Bound states of a waveguide dead end with one lead

· A · B · · ·
· C D E · · ↑
· · · F G H I
J K L M N O ·
· · · P · · ·

The lettered columns are 1, 2, 1, 2, 1, 1 and 2 wide, and the rows, from the top, 1, 1, 1, 1 and 2 high. The arrow continues its row or column to infinity. With hard walls, bound the eigenvalues λₙ of −∇² below the continuum.

Bounds are rounded outwards (lower ones down, upper ones up). Gaps and binding energies come from the printed numbers.

The lead is 2 wide, so the continuum's edge is π²/4 = 2.467401. Hersch's method gives each shared border its own number p, and adds p∫ψ² over that border to the energy on one side and −p∫ψ² on the other, which changes nothing in total. Each piece then separates into intervals with these Robin coefficients at their ends (∞ at walls), and λ₁ is at least the lowest piece's level. The table gives each interval's two coefficients and its ground state, with rounded constants and coordinates measured within the piece, and adds up the exact levels, each rounded down.

piece | x ends: ground state | y ends: ground state | level ≥
A | (∞, ∞): sin(πx/2) | (−1.2, ∞): sinh(0.790(1−y)) | 2.467 − 0.625 = 1.842
B | (∞, ∞): sin(πx/2) | (−1.2, ∞): sinh(0.790(1−y)) | 2.467 − 0.625 = 1.842
C | (∞, −1.6): sinh(1.59x) | (∞, 1.2): sin(2.09y) | −2.543 + 4.375 = 1.832
D | (1.6, −2.8): cosh(2.81x + 0.65) | (∞, ∞): sin(πy) | −7.872 + 9.869 = 1.997
E | (2.8, ∞): sin(1.35(2−x)) | (−0.6, 1.2): sinh(0.316(1−y) + 0.27) | 1.813 − 0.101 = 1.712
F | (∞, 1): sin(1.14x) | (−0.1, 0.6): cos(0.613y + 0.16) | 1.309 + 0.375 = 1.684
G | (−1, 1.1): sinh(0.985(1−x) + 1.4) | (0.1, ∞): sin(1.63(1−y)) | −0.970 + 2.663 = 1.693
H | (−1.1, 1.5): sinh(1.05(1−x) + 0.87) | (0.2, ∞): sin(1.69(1−y)) | −1.112 + 2.851 = 1.739
I | (−1.5, ∞): sinh(1.49(2−x)) | (∞, 0.86): sin(1.98y) | −2.228 + 3.922 = 1.694
J | (∞, −2.8): sinh(2.78x) | (∞, ∞): sin(πy) | −7.720 + 9.869 = 2.149
K | (2.8, −2.8): exp(2.8x) | (∞, ∞): sin(πy) | −7.840 + 9.869 = 2.029
L | (2.8, −2.8): exp(2.8x) | (∞, ∞): sin(πy) | −7.840 + 9.869 = 2.029
M | (2.8, 0.8): sin(0.965x + 0.33) | (0.9, 0.1): cos(0.898y − 0.79) | 0.931 + 0.805 = 1.736
N | (−0.8, 1.1): sinh(0.727(1−x) + 0.79) | (∞, −0.1): sin(1.50y) | −0.529 + 2.263 = 1.734
O | (−1.1, ∞): sinh(0.553(1−x)) | (∞, −0.2): sin(1.43y) | −0.307 + 2.050 = 1.743
P | (∞, ∞): sin(πx/2) | (∞, −0.9): sinh(0.839y) | 2.467 − 0.705 = 1.762

The lead at I, with p = −0.86, has π²/4 − 0.86² ≥ 1.727. So λ₁ ≥ 1.684.

Cutting off a lead 1.5 widths down with a Robin wall of coefficient κ leaves a tail that costs at least its threshold minus κ². So λₙ is at least the smaller of that and the cut region's n-th level, which finite elements bound by Lehmann–Goerisch. The same functions, with tails that decay at the rate κ, give upper bounds. Binding is the edge minus the upper bound.

n | κ | lower | upper | binding/edge | gap/binding
1 | 0.7311 | 1.93267 | 1.93271 | 21.7% | 0.0075%

Neumann cuts at the arrows' tails leave level 2 at or above 3.286, so exactly one level lies below the edge. The maps give the trial probabilities in percent (uncertified).

n = 1, with under 1% in the lead:
 · <1  ·  1  ·  ·  ·
 · <1 <1 10  ·  ·  ·
 ·  ·  · 32  6  1 <1
<1 <1 <1 34  6  1  ·
 ·  ·  ·  9  ·  ·  ·